Building the Kantorovich potential of three electrons on 9 sites of a square lattice

A finite lattice model has three electrons, at most one per site. The sites are A (1,0), B (2,0), C (3,0), D (0,1), E (1,1), F (2,1), G (3,1), H (2,2), J (3,2):

    A B C
  D E F G
      H J

The softened Coulomb pair energy 120/√(r² + 1) is rounded to w = 85, 69, 54, 49, 40, 38, 36 at squared distances r² = 1, 2, 4, 5, 8, 9, 10. The mean occupations are ρ = A 0.3, B 0.4, C 0.3, D 0.2, E 0.4, F 0.5, G 0.4, H 0.3, J 0.2. A plan is a mixture of configurations (lists of occupied sites) with these means, and V is the least mean repulsion of any plan. No quantum state with these occupations has less.

The pair energies are
   B  C  D  E  F  G  H  J
A 85 54 69 85 69 49 49 40
B    85 49 69 85 69 54 49
C       36 49 69 85 49 54
D          85 54 38 49 36
E             85 54 69 49
F                85 85 69
G                   69 85
H                      85

Given any potential u on the sites, call a configuration's repulsion minus its sum of u its net energy. If c is the lowest of the 84 net energies, averaging gives V ≥ c + Σ u_i ρ_i. Start from the potential of ρ less the one unit of charge nearest the site (its own first), rounded: u = A 115, B 134, C 112, D 89, E 128, F 151, G 126, H 116, J 102. The lowest is BEJ, with c = 167 − 134 − 128 − 102 = −197, so V ≥ −197 + 371.8 = 174.8.

If every lowest configuration has at most k electrons in a set S, but ρ(S) > k, raising u on S by δ gains δ(ρ(S) − k), until a fuller configuration ties. Each step scans many sets for an S with a large gain. It lists the configurations that are lowest, then one that ties with them soonest and its present net energy.
1. S = AFH has ρ = 1.1 but gets none from BEJ. ACH has 2 there, at 152 − 115 − 112 − 116 = −191, so δ = 6/2 = 3. Now u = (118, 134, 112, 89, 128, 154, 126, 119, 102), c = −197, V ≥ 178.1.
2. S = BFH has ρ = 1.2 but gets 1 from ACH, BEJ. BDH has 2 there, at 152 − 134 − 89 − 119 = −190, so δ = 7. Now u = (118, 141, 112, 89, 128, 161, 126, 126, 102), c = −204, V ≥ 179.5.
3. S = ADEFG has ρ = 1.8 but gets 1 from ACH, BDH, BEJ, BFH. AFG has 3 there, at 203 − 118 − 161 − 126 = −202, so δ = 2/2 = 1. Now u = (119, 141, 112, 90, 129, 162, 127, 126, 102), c = −205, V ≥ 180.3.
4. S = CEFGHJ has ρ = 2.1 but gets at most 2 from ACH, AFG, AFJ, AGH, BDF, BDH, BEG, BEJ, BFH, CDF. CEF has 3 there, at 203 − 112 − 129 − 162 = −200, so δ = 5. Now u = (119, 141, 117, 90, 134, 167, 132, 131, 107), c = −215, V ≥ 180.8.

The lowest configurations can now be mixed into ρ, and such a plan attains the bound:
probability | configuration | repulsion | sum of u
0.2 | AGH | 49 + 49 + 69 = 167 | 382
0.2 | BEJ | 69 + 49 + 49 = 167 | 382
0.2 | CDF | 36 + 69 + 54 = 159 | 374
0.1 | AFG | 69 + 49 + 85 = 203 | 418
0.1 | BEG | 69 + 69 + 54 = 192 | 407
0.1 | BFH | 85 + 54 + 85 = 224 | 439
0.1 | CEF | 49 + 69 + 85 = 203 | 418
Hence V = 0.2·167 + 0.2·167 + 0.2·159 + 0.1·203 + 0.1·192 + 0.1·224 + 0.1·203 = 180.8, which is 85.77 below the mean field, Σ_{i<j} w_ij ρ_i ρ_j = 266.57. Relative to that 85.77, the gap was 7.0% initially, 3.1% after step 1, 1.5% after step 2 and 0.58% after step 3.

Since c doesn't depend on ρ, the same u is a tangent bound for every other density:
charge moved | tangent bound | exact | an optimal plan
0.1 from E to D | 180.8 − 0.1·44 = 176.4 | 176.4 | 0.3 CDF + 0.2 AGH + 0.2 BEJ + 0.1 AFG + 0.1 BEG + 0.1 BFH
0.2 from C to H | 180.8 + 0.2·14 = 183.6 | 184.4 | 0.2 AGH + 0.2 BEJ + 0.2 DFG + 0.1 AFH + 0.1 BEH + 0.1 BFH + 0.1 CEF
0.2 from F to H | 180.8 − 0.2·36 = 173.6 | 173.6 | 0.3 AGH + 0.2 BEJ + 0.2 CDF + 0.1 BEG + 0.1 BFH + 0.1 CEH
0.4 from G to E | 180.8 + 0.4·2 = 181.6 | 191 | 0.3 BEH + 0.3 CEF + 0.2 ADF + 0.1 AEJ + 0.1 BEJ